Raising a lower bound a few Pauli strings at a time: 6 electrons in 8 orbitals of [HOCH₂···H···BeH]⁺ with H1 2.39 Å from C and 1.29 Å from Be

The reacting complex [HOCH₂···H···BeH]⁺, with H1 2.39 Å from C and 1.29 Å from Be, in a straight line. Bond lengths in Å: C–O 1.41; C–H4 1.09. We keep 6 electrons in 8 localized RHF/6-31G* orbitals, and freeze the other 16. Filled in the mean field: 1 = σ(C–O), 2 = σ(C–H4), 3 = σ(H1–Be). Empty: 4 = p(Be), 5 = π*(C–O), 6 = σ*(H1–Be), 7 = σ*(C–O), 8 = σ*(C–H4).

We keep only the states in which each of the orbital pairs (1, 7), (2, 8) and (3, 6) holds one up and one down electron. Orbitals 4 and 5 stay empty. Each electron is then a qubit, which is 0 in the first orbital of its pair and 1 in the second. Qubits 1, 2 and 3 are the pairs' up electrons, and 4, 5 and 6 their down electrons. Leaving out states can only raise the energy, so a lower bound for these qubits is not one for the whole active space. In Pauli strings, with rounded coefficients in millihartree and without its constant or any very small terms, H is defined as the average of this sum and its image under the exchange of qubits 1 ↔ 4, 2 ↔ 5 and 3 ↔ 6:
56 X1 − 1055 Z1 − 33 X2 − 876 Z2 − 10 X3 − 748 Z3 + 44 X1X2 + 6 X1Z2 − 8 Z1X2 + 8 X1X3 + 4 X1Z3 − 3 Z1X3 + 167 X1X4 − 79 X1Z4 + 29 Z1Z4 + 67 X1X5 + 9 X1Z5 − 22 Z1X5 − 5 Z1Z5 + 8 X1X6 + 5 X1Z6 − 3 Z1X6 + 11 X2X3 + 5 X2Z3 + 2 Z2X3 + 157 X2X5 + 52 X2Z5 + 19 Z2Z5 + 11 X2X6 + 6 X2Z6 + 2 Z2X6 + 115 X3X6 + 11 X3Z6 + 11 Z3Z6

E₀ is the lowest eigenvalue of this H. Its energy is linear in the moments, the expectation values of Pauli strings. As H is real, we can take the state to be real, so that strings with an odd number of Y's have moment zero. We also average the state over the exchange, so that a string and its image have the same moment. Minimizing ⟨H⟩ over all values of the moments that meet a chosen set of necessary conditions is a semidefinite program, and gives a lower bound (the moment or sum-of-squares hierarchy, or bootstrap).

The conditions that we impose are:
- Box bounds: every moment is within ±1.
- The square O†O has ⟨O†O⟩ ≥ 0 for every real combination O of the operators in a chosen basis, so that their moment matrix ⟨A†B⟩ is positive semidefinite. The basis can hold 1 and any string on one or two qubits, times i if it has an odd number of Y's. Products follow from X² = Y² = Z² = 1, XY = iZ, YZ = iX and ZX = iY. A moment enters the program when it first appears in H or in a condition, so a larger basis can bring new unknowns. So we test a candidate on the known part of its matrix, leaving out the operators whose products with it are new moments.

This H is small enough to diagonalize, so we do that first. To make a trial state, we take the main kets of the exact lowest state, and optimize and round their amplitudes. This trial state, which we don't normalize, gives an upper bound. Its kets give the qubits in order, with Z = 1 on 0 and Z = −1 on 1.
ψ = 500|000000⟩ − 44|010010⟩ − 39|100100⟩ − 38|001001⟩ − 8|010100⟩ − 8|100010⟩ + 4|110110⟩ + 3|100000⟩ − 3|110000⟩ + 3|000100⟩ − 3|000110⟩ + 3|101101⟩ + 3|011011⟩
Its energy is U ≈ −2661.881, and its correlation energy, counted from its first ket, is 37. By the gap we mean U minus the lower bound, and by a gain or loss a rise or fall of the lower bound. We also use E₀ to judge our progress and decide when to stop.

We start with these operators in the basis:
Basis: 1
The bound is then −3647.

At each step we look for single operators or small groups that would rule out the current minimizer, and shortlist them, mainly by cheap estimates that use ψ. We try each candidate by solving again, and keep the one that raises the bound most per operator. Those that we show or work through are picked afterwards: the winner, and a sample that favours large gains and violations. Choices are made before rounding, and ties or very near ties are broken arbitrarily. Gains, losses and computed bounds follow from the rounded gaps, so a very small gain or loss shows as zero. Moments, matrix entries, weights and other diagnostics are each rounded from unrounded values, so they can disagree in the last digits, or show as zero when small. Numbers are computed in floating point unless they are called proved. Proved bounds are rounded outwards, and the windows between them come from the printed numbers, as do percentages. By the minimizer we mean the optimal moments, taken near their analytic centre if they aren't unique.

The dual solution is a certificate: it writes ⟨H⟩ as the bound plus nonnegative terms, such as weighted squares. A term's slack is its value in ψ, so the slacks add up to the gap and show where the bound, or ψ, falls short. In a tight certificate, an operator's square can therefore have a large weight only if the operator nearly annihilates ψ. A certificate's split into squares isn't unique, so squares that we quote in different places can come from different splits.

Step 1. The gap is 985. We try 12 candidates, and show 8.
Terms with most slack, taking at most one from each block: 167(1 + ⟨X1X4⟩) has 141; 157(1 + ⟨X2X5⟩) has 130; 115(1 + ⟨X3X6⟩) has 98.
(a) The minimizer has ⟨X2⟩ = 1 (0.00 in ψ; coefficient −33 in ⟨H⟩, counting every term with this moment), ⟨X3⟩ = 1 (0.00 in ψ; coefficient −10 in ⟨H⟩), ⟨X2X6⟩ = −1 (0.00 in ψ; coefficient 11 in ⟨H⟩), ⟨Z3⟩ = 1, ⟨X2Z3⟩ = −1 and ⟨X3Z6⟩ = −1. For O = X2 − X2Z3 − X2X6 − 1,
⟨O†O⟩ = 4 − 2⟨Z3⟩ − 2⟨X3⟩ − 2⟨X2⟩ + 2⟨X3Z6⟩ + 2⟨X2Z3⟩ + 2⟨X2X6⟩ = 4.00 (diagonal) − 12.00 (cross terms) = −8.00, against 2.0 in ψ.
Adding X2, X2Z3 and X2X6 would constrain ⟨X2⟩, ⟨X2X6⟩, ⟨X3Z6⟩, ⟨X3⟩ and 2 more, whose box-bound terms have slack 33 + 11 + 11 + 10 + 14 = 79. They gain 30, though none of them helps alone.
(b) The minimizer has ⟨X1X4⟩ = −1 (−0.15 in ψ; coefficient 167 in ⟨H⟩) and ⟨Z1⟩ = 1. For O = Z1 + 0.7 iY1X4 − 0.7,
⟨O†O⟩ = 1.98 + 1.4⟨X1X4⟩ − 1.4⟨Z1⟩ = 1.98 − 1.40 − 1.40 = −0.82, against 0.38 in ψ.
Adding Z1 and iY1X4 would constrain ⟨X1X4⟩ and ⟨Z1⟩, whose box-bound terms have slack 141 + 13 = 154. They gain 154, though neither helps alone.
Gains from other candidates: X1 and X4 → 54; X1 and X1Z4 → 112; Z1 and X4 → 112; Z1 and Z1X4 → 112; X2, Z3 and X6 → 30; X2, X2X3 and X2Z6 → 32.
We keep Z1 and iY1X4. To see why Z1 and the constant go together, note that Z1|000000⟩ = |000000⟩. So this ket of ψ is annihilated by Z1 − 1. Its square averages to 0.026 in ψ, against 1.0 for Z1 alone. The new certificate has Z1 in the square of Z1 + 0.16 iY1X4 − 0.99, with weight 534, and its cross terms with Z1 supply all of the coefficient 167 of ⟨X1X4⟩ in ⟨H⟩.

In tables, O combines the new operators, and perhaps some already in the basis, so that its square has a negative average at the minimizer.

Step 2. The gap is 831. We try 29 candidates, and show 6.
The off-diagonal moments that lower the minimizer's energy most, relative to ψ, are ⟨X2X5⟩ = −1 (−0.17 in ψ; coefficient 157 in ⟨H⟩), ⟨X3X6⟩ = −1 (−0.15 in ψ; coefficient 115 in ⟨H⟩) and ⟨X1Z4⟩ = 1 (0.01 in ψ; coefficient −79 in ⟨H⟩).
The minimizer has ⟨X1⟩ = −1 (0.01 in ψ; coefficient 56 in ⟨H⟩), ⟨X1Z4⟩ = 1 (0.01 in ψ; coefficient −79 in ⟨H⟩) and ⟨Z1⟩ = 0.99. For O = iY1 + Z1 − iY1Z4 − Z1Z4,
⟨O†O⟩ = 4 + 4⟨X1⟩ − 4⟨Z1⟩ − 4⟨X1Z4⟩ = 4.00 − 4.00 − 3.96 − 4.00 = −7.96, against 0.04 in ψ.
Adding iY1, iY1Z4 and Z1Z4 would constrain ⟨X1Z4⟩, ⟨Z1Z4⟩ and ⟨X1⟩, whose box-bound terms have slack 78 + 58 + 57 = 193. They gain 192, and separately they gain 55, 76 and 58.
Other candidates:
add | O | ⟨O†O⟩ | in ψ | gain
iY1, Z1Z4 | iY1 + Z1 − Z1Z4 | −3.0 | 1.0 | 186
X4 | Z1 − X4 − 1 | −3.0 | 1.0 | 113
Z1X4 | Z1 + Z1X4 − 1 | −3.0 | 1.0 | 110
iY1X6 | iY1X6 + 0.7 Z1 + 0.7 iY1X4 | −1.0 | 1.8 | 9
iY1Z6 | iY1Z6 + 0.7 Z1 + 0.7 iY1X4 | −1.0 | 1.9 | 6
We keep X4.

Step 3. The gap is 718. We try 29 candidates, and show 10.
The minimizer has ⟨Z1Z4⟩ = −1 (1.00 in ψ) and ⟨Z1⟩ = 0.99. For O = Z1 − Z1Z4 − 1,
⟨O†O⟩ = 3 − 4⟨Z1⟩ + 2⟨Z1Z4⟩ = 3.00 − 3.96 − 2.00 = −2.96, against 1.0 in ψ.
Adding Z1Z4 would constrain ⟨Z1Z4⟩, whose box-bound term has slack 58. It gains 77.
Other candidates:
add | O | ⟨O†O⟩ | in ψ | gain
X2, Z2, X5 | X5 + 0.8 X2 + 0.8 Z2 − 1 | −5.1 | 1.4 | 223
X2, X5 | X2 + X4 + X5 − 1 | −8.0 | 3.6 | 161
X2, X5, Z5 | X2 + X4 + 0.8 X5 + 0.8 Z5 − 1 | −11 | 2.4 | 220
Z2 | Z2 + X4 − 1 | −3.0 | 1.0 | 18
X5 | X4 + X5 − 1 | −3.0 | 3.0 | 44
Z5 | X4 + Z5 − 1 | −3.0 | 1.0 | 12
iY1X5 | iY1X5 + 0.7 Z1 + 0.7 iY1X4 | −1.0 | 1.8 | 74
X2X4 | X4 − X2X4 − 1 | −3.0 | 2.9 | 42
X3X4 | X4 − X3X4 − 1 | −3.0 | 3.0 | 15
We keep X2 and X5.

Step 4. The gap is 557. We try 29 candidates, and show 11.
(a) The minimizer has ⟨Z1Z4⟩ = −1 (1.00 in ψ) and ⟨Z1⟩ = 0.99. For O = Z1 − Z1Z4 − 1,
⟨O†O⟩ = 3 − 4⟨Z1⟩ + 2⟨Z1Z4⟩ = 3.00 − 3.96 − 2.00 = −2.96, against 1.0 in ψ.
Adding Z1Z4 would bring in the new moment ⟨Z1X2Z4⟩, and constrain ⟨Z1Z4⟩, whose box-bound term has slack 58. It gains 63.
(b) The minimizer has ⟨X2X5⟩ = −1.00 (−0.17 in ψ; coefficient 157 in ⟨H⟩) and ⟨Z2⟩ = 1. For O = X2 + 0.7 iY2 + 0.7 X5,
⟨O†O⟩ = 1.98 − 1.4⟨Z2⟩ + 1.4⟨X2X5⟩ = 1.98 − 1.40 − 1.40 = −0.82, against 0.36 in ψ.
Adding iY2 would bring in the new moment ⟨Y1Y2X4⟩, and constrain ⟨Z2⟩, whose box-bound term has slack 14. It gains 136.
Gains from other candidates: iY2 and X2Z5 → 220; Z2 → 62; Z2, Z5 and Z2Z5 → 112; X3 → 32; Z3 → 19; iY5 → 111; X6 → 32; iY1Z2 → 7; Z2X5 → 135.
We keep iY2. Note that iY2|000000⟩ = −X2|000000⟩. So this ket of ψ is annihilated by iY2 + X2. Its square averages to 0.032 in ψ, against 1.0 for iY2 alone. The new certificate has iY2 in the square of X2 + 0.99 iY2 + 0.18 X5 + 0.08 X4 + …, with weight 441.

Step 5. The gap is 421. We try 29 candidates, and show 8.
(a) The minimizer has ⟨Z2Z5⟩ = −1 (1.00 in ψ) and ⟨Z2⟩ = 0.99. For O = X2 + iY2 − X2Z5,
⟨O†O⟩ = 3 − 4⟨Z2⟩ + 2⟨Z2Z5⟩ = 3.00 − 3.96 − 2.00 = −2.96, against 1.1 in ψ.
Adding X2Z5 would bring in the new moments ⟨X1Z2X5⟩ and ⟨Z1X2Z5⟩, and constrain ⟨X2Z5⟩ and ⟨Z2Z5⟩, whose box-bound terms have slack 52 + 38 = 90. It gains 84.
(b) The minimizer has ⟨X1Z2⟩ = −1 (0.01 in ψ; coefficient 6 in ⟨H⟩), ⟨X1Z4⟩ = 0.50 (0.01 in ψ; coefficient −79 in ⟨H⟩) and ⟨Z1Z5⟩ = 1. For O = Z5 − 0.8 Z1 + 0.8 X4,
⟨O†O⟩ = 2.28 − 1.6⟨Z1Z5⟩ + 1.6⟨X1Z2⟩ − 1.28⟨X1Z4⟩ = 2.28 − 1.60 − 1.60 − 0.64 = −1.56, against 0.73 in ψ.
Adding Z5 would constrain ⟨X2Z5⟩ and ⟨X1Z2⟩, whose box-bound terms have slack 52 + 6 = 58. It gains 60.
Gains from other candidates: X3 → 33; X6 → 33; X2X5 → 49; iY2X5 → 50; X2X6 → 9; Z4X5 → 19.
We keep X2Z5. Note that X2Z5|000000⟩ = X2|000000⟩. So this ket of ψ is annihilated by X2Z5 − X2. Its square averages to 0.032 in ψ, against 1.0 for X2Z5 alone. The new certificate has X2Z5 in the square of X2 − 0.97 X2Z5 + 0.11 X5 − 0.11 + …, with weight 233, and its cross terms with X2Z5 supply all of the coefficient 52 of ⟨X2Z5⟩ in ⟨H⟩.

Step 6. The gap is 337. We try 29 candidates, and show 8.
(a) The minimizer has ⟨Z1Z4⟩ = −1 (1.00 in ψ) and ⟨Z1⟩ = 0.99. For O = Z1 − Z1Z4 − 1,
⟨O†O⟩ = 3 − 4⟨Z1⟩ + 2⟨Z1Z4⟩ = 3.00 − 3.96 − 2.00 = −2.96, against 1.0 in ψ.
Adding Z1Z4 would bring in the new moments ⟨Z1X2Z4⟩ and ⟨Z1X2Z4Z5⟩, and constrain ⟨Z1Z4⟩, whose box-bound term has slack 58. It gains 68.
(b) The minimizer has ⟨X1X2⟩ = −0.81 (−0.01 in ψ; coefficient 44 in ⟨H⟩) and ⟨Z2⟩ = 0.98. For O = X2 + 0.8 iY2 + 0.6 X1,
⟨O†O⟩ = 2 − 1.6⟨Z2⟩ + 1.2⟨X1X2⟩ = 2.00 − 1.57 − 0.97 = −0.54, against 0.42 in ψ.
Adding X1 would bring in the new moment ⟨X1X2Z5⟩. It gains 36.
Gains from other candidates: X3 → 32; Z4 → 67; iY5 → 19; Z5 → 14; X6 → 32; X1Z5 → 23.
We keep Z1Z4. Note that Z1Z4|000000⟩ = Z1|000000⟩. So this ket of ψ is annihilated by Z1Z4 − Z1. Its square averages to 0.026 in ψ, against 1.0 for Z1Z4 alone. The new certificate has Z1Z4 in the square of Z1 − 0.6 Z1Z4 + 0.16 iY1X4 − 0.39 + …, with weight 268.

Step 7. The gap is 269.4. We try 29 candidates, and show 8.
Terms with most slack: 115(1 + ⟨X3X6⟩) has 98; the square of iY2 − 0.82 Z1 + 0.62 X5 + 0.63 + … with weight 54 has 32.
Off the diagonal, the energy is lowered most by ⟨X3X6⟩ = −1 (−0.15 in ψ; coefficient 115 in ⟨H⟩), ⟨X1X2⟩ = −0.99 (−0.01 in ψ; coefficient 44 in ⟨H⟩) and ⟨X2X3⟩ = −1 (0.00 in ψ; coefficient 11 in ⟨H⟩).
add | O | ⟨O†O⟩ | in ψ | gain
X1, X3, X6 | X1 + X2 + X3 + X6 | −8.0 | 3.7 | 80.7
X3 | X3 + X4 + X5 | −3.0 | 3.0 | 29.5
X3, Z6 | X3 + X4 + X5 + Z6 | −8.0 | 4.0 | 65.4
iY4 | X4 + 0.7 iY4 + 0.7 X5 | −0.79 | 0.59 | 25.6
X6 | X4 + X5 + X6 | −3.0 | 3.0 | 29.5
X1X2 | X1X2 + X2Z5 − 0.6 X2 + 0.6 | −1.7 | 1.5 | 37.9
Z2X4 | Z1Z4 − Z2X4 − 1.4 | −1.6 | 1.2 | 13.6
iY2X6 | X2 + iY2 − iY2X6 | −3.0 | 1.0 | 4.0
We keep X1X2.

Step 8. The gap is 231.5. We try 29 candidates, and show 10.
(a) The minimizer has ⟨X2X3⟩ = −1 (0.00 in ψ; coefficient 11 in ⟨H⟩), ⟨X2X6⟩ = −1 (0.00 in ψ; coefficient 11 in ⟨H⟩) and ⟨X2X5⟩ = −0.17. For O = X3 + 0.8 X2 + 0.8 X5,
⟨O†O⟩ = 2.28 + 1.6⟨X2X3⟩ + 1.6⟨X2X6⟩ + 1.28⟨X2X5⟩ = 2.28 − 1.60 − 1.60 − 0.22 = −1.14, against 2.1 in ψ.
Adding X3 would bring in the new moments ⟨X1X2X3⟩, ⟨Z1X3Z4⟩ and ⟨X2X3Z5⟩, and constrain ⟨X2X3⟩, ⟨X2X6⟩, ⟨X3⟩, ⟨X1X6⟩ and ⟨Z1X3⟩, whose box-bound terms have slack 11 + 11 + 10 + 8 + 3 = 43. It gains 25.6.
(b) The minimizer has ⟨X3Z6⟩ = −1 (0.00 in ψ; coefficient 11 in ⟨H⟩), ⟨X2Z3⟩ = −1 and ⟨X2Z6⟩ = −1. For O = Z3 + X6 + 0.8 X2 + 0.8 X5,
⟨O†O⟩ = 3.28 + 2⟨X3Z6⟩ + 1.6⟨X2Z3⟩ + 1.6⟨X2Z6⟩ + 1.6⟨X2X6⟩ + 1.6⟨X2X3⟩ + 1.28⟨X2X5⟩ = 3.28 (diagonal) − 8.62 (cross terms) = −5.34, against 3.1 in ψ.
Adding Z3 and X6 would bring in 7 new moments, and constrain ⟨X2X3⟩, ⟨X2X6⟩, ⟨X3Z6⟩, ⟨X3⟩ and 6 more, whose box-bound terms have slack 11 + 11 + 11 + 10 + 36 = 79. They gain 58.6, and separately they gain 15.2 and 25.6.
Gains from other candidates: X3, Z3 and X6 → 80.0; X3, X6 and Z6 → 79.2; X6 → 25.6; Z6 → 14.4; X2X3 → 19.1; X2X6 → 19.1; X3X5 → 7.4; X4X6 → 6.4.
We keep Z3 and X6. Note that Z3|000000⟩ = |000000⟩. So this ket of ψ is annihilated by Z3 − 1. Its square averages to 0.023 in ψ, against 1.0 for Z3 alone. The new certificate has Z3 in the square of Z3 + 0.015 X6 − 1 + …, with weight 373, and its cross terms with Z3 supply all of the coefficient 11 of ⟨X3Z6⟩ in ⟨H⟩.

Step 9. The gap is 172.9. We try 30 candidates, and show 11.
Terms with most slack: 115(1 + ⟨X3X6⟩) has 98; 11(1 + ⟨Z3Z6⟩) has 22.
(a) The minimizer has ⟨X2Z3Z5⟩ = −0.13 (0.00 in ψ; coefficient 0 in ⟨H⟩), ⟨Z2⟩ = 0.98 and ⟨X2Z3⟩ = −0.01. For O = X2 − Z3 − X2Z5 + Z3Z5,
⟨O†O⟩ = 4 − 4⟨X2Z3⟩ − 4⟨Z2⟩ + 4⟨X2Z3Z5⟩ = 4.00 + 0.04 − 3.92 − 0.52 = −0.40, against 0.064 in ψ.
Adding Z3Z5 would bring in 6 new moments. It gains 4.3.
(b) The minimizer has ⟨Z3Z6⟩ = −1 (1.00 in ψ) and ⟨Z3⟩ = 1. For O = Z3 + Z6 − 1,
⟨O†O⟩ = 3 + 2⟨Z3Z6⟩ − 4⟨Z3⟩ = 3.00 − 2.00 − 4.00 = −3.00, against 1.0 in ψ.
Adding Z6 would bring in the new moments ⟨Z1Z6⟩, ⟨X1X2Z6⟩ and ⟨Z2Z3X5⟩, and constrain ⟨Z3Z6⟩ and ⟨X1Z3⟩, whose box-bound terms have slack 22 + 4 = 26. It gains 25.8.
Gains from other candidates: Z2 → 8.0; X3 → 21.4; iY6 → 10.4; X1X6 → 7.4; iY1X6 → 8.5; iZ2Y5 → 5.0; X3X6 → 106.3; iY3X6 → 106.1; X4Z6 → 4.6.
We keep X3X6. The new certificate has X3X6 in the square of Z3 − 0.16 X3X6 − 1.01 + …, with weight 366, and its cross terms with X3X6 supply all of the coefficient 115 of ⟨X3X6⟩ in ⟨H⟩.

Steps 10 to 20, showing only what we keep:
step | gap | add | O | ⟨O†O⟩ | in ψ | gain
10 | 66.6 | Z6 | Z3 + Z6 − 1 | −3.0 | 1.0 | 25.4
11 | 41.2 | X3 | X3 − 0.6 Z1 + 0.6 X4 + 0.5 X2 | −1.3 | 1.9 | 12.9
12 | 28.27 | iZ1Y4 | X4 + 0.7 iZ1Y4 + 0.5 X3 + 0.5 X6 | −0.72 | 0.52 | 13.96
13 | 14.31 | Z2 | Z2 + 0.7 X3 + 0.7 X6 | −1.0 | 1.8 | 9.49
14 | 4.82 | X1 | X2 + iY2 + 0.2 X5 + 0.1 X1 + 0.1 X4 | −0.017 | 0.010 | 2.26
15 | 2.559 | iY4 | X4 + 0.7 iY4 + 0.7 X1X2 | −0.77 | 0.60 | 0.819
16 | 1.740 | Z4 | Z2 − Z4 − 0.2 iY1X4 + 0.1 X3 + 0.1 X6 | −0.057 | 0.050 | 0.712
17 | 1.028 | iY2X5 | Z2 + 0.2 iY2X5 + 0.1 X3 + 0.1 X6 − 1 | −0.024 | 0.019 | 0.432
18 | 0.596 | iZ1Y3 | Z1Z4 − 0.8 X3 − 0.8 iZ1Y3 − 0.2 X6 − 1 | −0.060 | 0.025 | 0.125
19 | 0.471 | iY3 | iZ1Y3 − 0.9 iY3 − 0.5 X1X2 | −0.23 | 0.28 | 0.114
20 | 0.357 | Z5 | Z2 − X4 − Z5 − iZ1Y4 | −0.038 | 0.0049 | 0.128

With 23 operators added, the bound is −2662.110 and the gap is 0.229. We stop here, because little is left to gain in this way.

Putting every allowed operator into the basis would leave a gap of 0.157.

To see which of the first 18 choices still matter, we take each out of the final basis in turn:
operators | gain when added | loss if removed now
Z1, iY1X4 | 154 | 1.667
X4 | 113 | 55.3
X2, X5 | 161 | 131.6
iY2 | 136 | 3.42
X2Z5 | 84 | 1.238
Z1Z4 | 68 | 1.473
X1X2 | 37.9 | 0.000
Z3, X6 | 58.6 | 23.73
X3X6 | 106.3 | 0.534
Z6 | 25.4 | 22.05
X3 | 12.9 | 9.67
iZ1Y4 | 13.96 | 0.027
Z2 | 9.49 | 0.523
X1 | 2.26 | 2.346
iY4 | 0.819 | 0.935
Z4 | 0.712 | 0.516
iY2X5 | 0.432 | 0.019
iZ1Y3 | 0.125 | 0.000

The sum-of-squares certificate for the conditions that we chose, rounded to rational numbers and verified in exact arithmetic, proves E₀ ≥ −2662.110. These are some of its main squares:
weight | operator | slack
493 | X4 + 0.94 iY4 − 0.18 Z1 + 0.15 X1 + … | 0.057
444 | X2 + 0.95 iY2 + 0.17 X5 + 0.07 Z5 + … | 0.112
356 | X3 + 0.99 iY3 + 0.15 X6 + … | 0.038
35 | Z1 − 0.64 Z1Z4 + 0.3 Z4 − 0.65 + … | 0.013
5.4 | Z3 + Z6 − 0.31 X3X6 − 2.01 + … | 0.0004
2.4 | Z2 − 0.41 Z1Z4 + 0.16 iY2X5 − 0.41 + … | 0.002

With the trial state, we have proved −2662.110 ≤ E₀ ≤ −2661.880, a window of 0.230, or 0.62% of ψ's correlation energy. Our earlier diagonalization gave E₀ ≈ −2662.038, so the lower bound is off by 0.072 and the upper by 0.158.